Building the Kantorovich potential of three electrons on 10 sites of a square lattice

A finite lattice model has three electrons, at most one per site. The sites are A (0,0), B (1,0), C (2,0), D (0,1), E (1,1), F (2,1), G (0,2), H (1,2), J (0,3), K (1,3):

  A B C
  D E F
  G H
  J K

The Coulomb pair energy 120/r is rounded to w = 120, 85, 60, 54, 42, 40, 38, 33 at squared distances r² = 1, 2, 4, 5, 8, 9, 10, 13. The mean occupations are ρ = A 0.2, B 0.4, C 0.4, D 0.2, E 0.2, F 0.2, G 0.6, H 0.4, J 0.2, K 0.2. A plan is a mixture of configurations (lists of occupied sites) with these means, and V is the least mean repulsion of any plan. No quantum state with these occupations has less.

The pair energies are
    B   C   D   E   F   G   H   J   K
A 120  60 120  85  54  60  54  40  38
B     120  85 120  85  54  60  38  40
C          54  85 120  42  54  33  38
D             120  60 120  85  60  54
E                 120  85 120  54  60
F                      54  85  42  54
G                         120 120  85
H                              85 120
J                                 120

Given any potential u on the sites, call a configuration's repulsion minus its sum of u its net energy. If c is the lowest of the 120 net energies, averaging gives V ≥ c + Σ u_i ρ_i. Start from the potential of ρ less the one unit of charge nearest the site (its own first), rounded: u = A 108, B 130, C 101, D 148, E 173, F 125, G 143, H 155, J 102, K 106. The lowest is DFJ, with c = 162 − 148 − 125 − 102 = −213, so V ≥ −213 + 392.6 = 179.6.

If every lowest configuration has at most k electrons in a set S, but ρ(S) > k, raising u on S by δ gains δ(ρ(S) − k), until a fuller configuration ties. Each step scans many sets for an S with a large gain. It lists the configurations that are lowest, then one that ties with them soonest and its present net energy.
1. S = BE has ρ = 0.6 but gets none from DFJ. BDK has 1 there, at 179 − 130 − 148 − 106 = −205, so δ = 8. Now u = (108, 138, 101, 148, 181, 125, 143, 155, 102, 106), c = −213, V ≥ 184.4.
2. S = AGH has ρ = 1.2 but gets at most 1 from BDK, BFG, CEG, DFJ. AFG has 2 there, at 168 − 108 − 125 − 143 = −208, so δ = 5. Now u = (113, 138, 101, 148, 181, 125, 148, 160, 102, 106), c = −218, V ≥ 185.4.
3. S = GHK has ρ = 1.2 but gets 1 from AFG, BFG, CEG. BGK has 2 there, at 179 − 138 − 148 − 106 = −213, so δ = 5. Now u = (113, 138, 101, 148, 181, 125, 153, 165, 102, 111), c = −223, V ≥ 186.4.
4. S = DH has ρ = 0.6 but gets none from AFG, BFG, BGK, CEG. BDH has 2 there, at 230 − 138 − 148 − 165 = −221, so δ = 2/2 = 1. Now u = (113, 138, 101, 149, 181, 125, 153, 166, 102, 111), c = −223, V ≥ 187.

The lowest configurations can now be mixed into ρ, and such a plan attains the bound:
probability | configuration | repulsion | sum of u
0.2 | AFG | 54 + 60 + 54 = 168 | 391
0.2 | BGK | 54 + 40 + 85 = 179 | 402
0.2 | BHJ | 60 + 38 + 85 = 183 | 406
0.2 | CDH | 54 + 54 + 85 = 193 | 416
0.2 | CEG | 85 + 42 + 85 = 212 | 435
Hence V = 0.2·168 + 0.2·179 + 0.2·183 + 0.2·193 + 0.2·212 = 187, which is 122.56 below the mean field, Σ_{i<j} w_ij ρ_i ρ_j = 309.56. Relative to that 122.56, the gap was 6.0% initially, 2.1% after step 1, 1.3% after step 2 and 0.49% after step 3.

An error in the potential leaves the bound valid, at this price:
change | a lowest configuration | change in c | change in Σ u_i ρ_i | loss
u_G + 5 | AFG | −5 | 3 | 2
u_G − 5 | BDH | 0 | −3 | 3
u_C + 5 | CDH | −5 | 2 | 3
u_C − 5 | AFG | 0 | −2 | 2
u_A + 5 | AFG | −5 | 1 | 4
u_A − 5 | BDH | 0 | −1 | 1
u_E + 5 | CEG | −5 | 1 | 4
u_E − 5 | AFG | 0 | −1 | 1